Magnetization steps of spins 1/2 on a polyhedron of 14 triangles and 3 quadrilaterals

All 12 sites have spin s = 1/2. H = Σ J Sᵢ·Sⱼ over 27 bonds:
J = 1 on the path 1–2–…–12, 1–3, 1–8, 1–10, 2–4, 2–8, 3–5, 3–12, 4–6, 4–7, 5–11, 5–12, 6–9, 7–9, 8–10, 9–11, 10–12
Bound the lowest energy E(S) of each total spin. With M the total Sᶻ, which M are provably the ground state's in H − hM?

Bounds on E(S) are rounded outwards (lower ones down, upper ones up), and the largest ε is rounded up. Gaps, steps and percentages come from the printed numbers.

The polarized state has E(6) = 27×0.25 = 6.75. A magnon Σ uᵢS⁻ᵢ lowers this by ε if εuᵢ = Σⱼ J sⱼ(uᵢ − uⱼ). Here Σⱼ J sⱼ is 2 on {1,2,6,7,11,12} and 2.5 on {3,4,5,8,9,10}, which leads to ε(ε − 3)³(ε² − 4ε + 7/2)(ε³ − 7ε² + (59/4)ε − 9)² = 0. The largest ε is the top root of ε³ − 7ε² + (59/4)ε − 9, just under 3.5888 (2-fold). Magnons are bosons whose hard cores and SᶻSᶻ repulsion (J > 0) only raise the energy, so E(6 − k) ≥ 6.75 − 3.5888k, and ε is the saturation field.

For S = 3, split H − 2.75M into solvable pieces, whose minima add up to a lower bound. S(A) sums the spins on the sites A, and a ⊗ b → c gives the sizes of two spins and of their sum. M′ is a piece's own M:
  0.25 S(1,2,3)² − 0.75M′ is least at spin 1/2: 0.25×0.75 − 0.75×(1/2) = −0.1875; likewise S(1,2,8)², S(4,6,7)², S(5,11,12)², S(6,7,9)² and S(10,11,12)²
  0.25 S(1,8,10)² − 0.75M′ is least at spin 1/2: 0.25×0.75 − 0.75×(1/2) = −0.1875; likewise S(2,3,4)², S(3,5,12)², S(4,5,6)², S(7,8,9)² and S(9,10,11)²
  0.25 S(3,4,5)² is least at spin 1/2: 0.25×0.75 = 0.1875; likewise S(8,9,10)²
  0.5 S(1,12)·S(3,10) − 0.5M′ is least at 1 ⊗ 1 → 0: 0.5×(−2) − 0.5×0 = −1; likewise S(2,7)·S(4,8) and S(5,9)·S(6,11)
Bonds in several pieces get their full J: 2×0.5 = 1 on 1–2, 1–3, 1–8, 1–10, 3–4 (and bonds equivalent by symmetry). The pieces' fields total 3×0.75 + 0.5 = 2.75 on every site. Subtract the squares' s(s+1) terms, 7.875. The sum is −6×0.1875 − 6×0.1875 + 2×0.1875 − 3×1 − 7.875 = −12.75, so at M = S, E(S) ≥ −12.75 + 2.75S.

A moment bound minimizes ⟨H⟩ requiring only ⟨O†O⟩ ≥ 0 for spin polynomials O of a given degree (at degree 3, scalars and vectors on connected sites), and that S² acts as S(S+1) in the moments used. From degree 2 it also uses two facts about a sector's lowest state: ⟨[H, Sᵢ·Sⱼ×Sₖ]⟩ = 0, and ⟨[O, [H, O]]⟩ ≥ 0 for O = Σ c Sᵢ·Sⱼ. At S = 3 the sizes are 14 (<0.1 s), 284 (0.3 s) and 1978 (4 s) moments. Certified bounds on E(S), with the pieces retuned for each S:
S | multiplets | magnons ≥ | pieces ≥ | degree 1 ≥ | degree 2 ≥ | degree 3 ≥ | trial ≤
5 | 11 | 3.161 | 3.000 | −2.807 | 3.071 | 3.161 | 3.162
4 | 54 | −0.428 | −0.750 | −5.671 | −0.244 | −0.074 | −0.023
3 | 154 | −4.017 | −4.500 | −7.922 | −2.857 | −2.737 | −2.665
2 | 275 | −7.606 | −7.250 | −9.574 | −4.779 | −4.644 | −4.448
1 | 297 | −11.194 | −7.750 | −10.653 | −6.031 | −5.873 | −5.721
0 | 132 | −14.783 | −8.250 | −11.185 | −6.587 | −6.498 | −6.488

Relative to the spectrum's width, about 6.75 + 6.488 = 13.238, the worst gaps to the trial energies are 63% for magnons (at S = 0), 21% for pieces (at S = 2), 45% for degree 1 (at S = 5), 2.5% for degree 2 (at S = 2) and 1.5% for degree 3 (at S = 2).

M = S is lowest wherever its trial energy − hS is below the lower bound − hS′ of every other spin S′. That proves these steps below saturation:
  M = 0 between h = 0 and −5.873 + 6.488 = 0.615
  M = 1 between h = −5.721 + 6.498 = 0.777 and −4.644 + 5.721 = 1.077
  M = 2 between h = −4.448 + 5.873 = 1.425 and −2.737 + 4.448 = 1.711
  M = 3 between h = −2.665 + 4.644 = 1.979 and −0.074 + 2.665 = 2.591
  M = 4 between h = −0.023 + 2.737 = 2.714 and 3.161 + 0.023 = 3.184
  M = 5 between h = 3.162 + 0.074 = 3.236 and 6.75 − 3.162 = 3.588
The widest of these, at M = 0, spans 17% of the saturation field.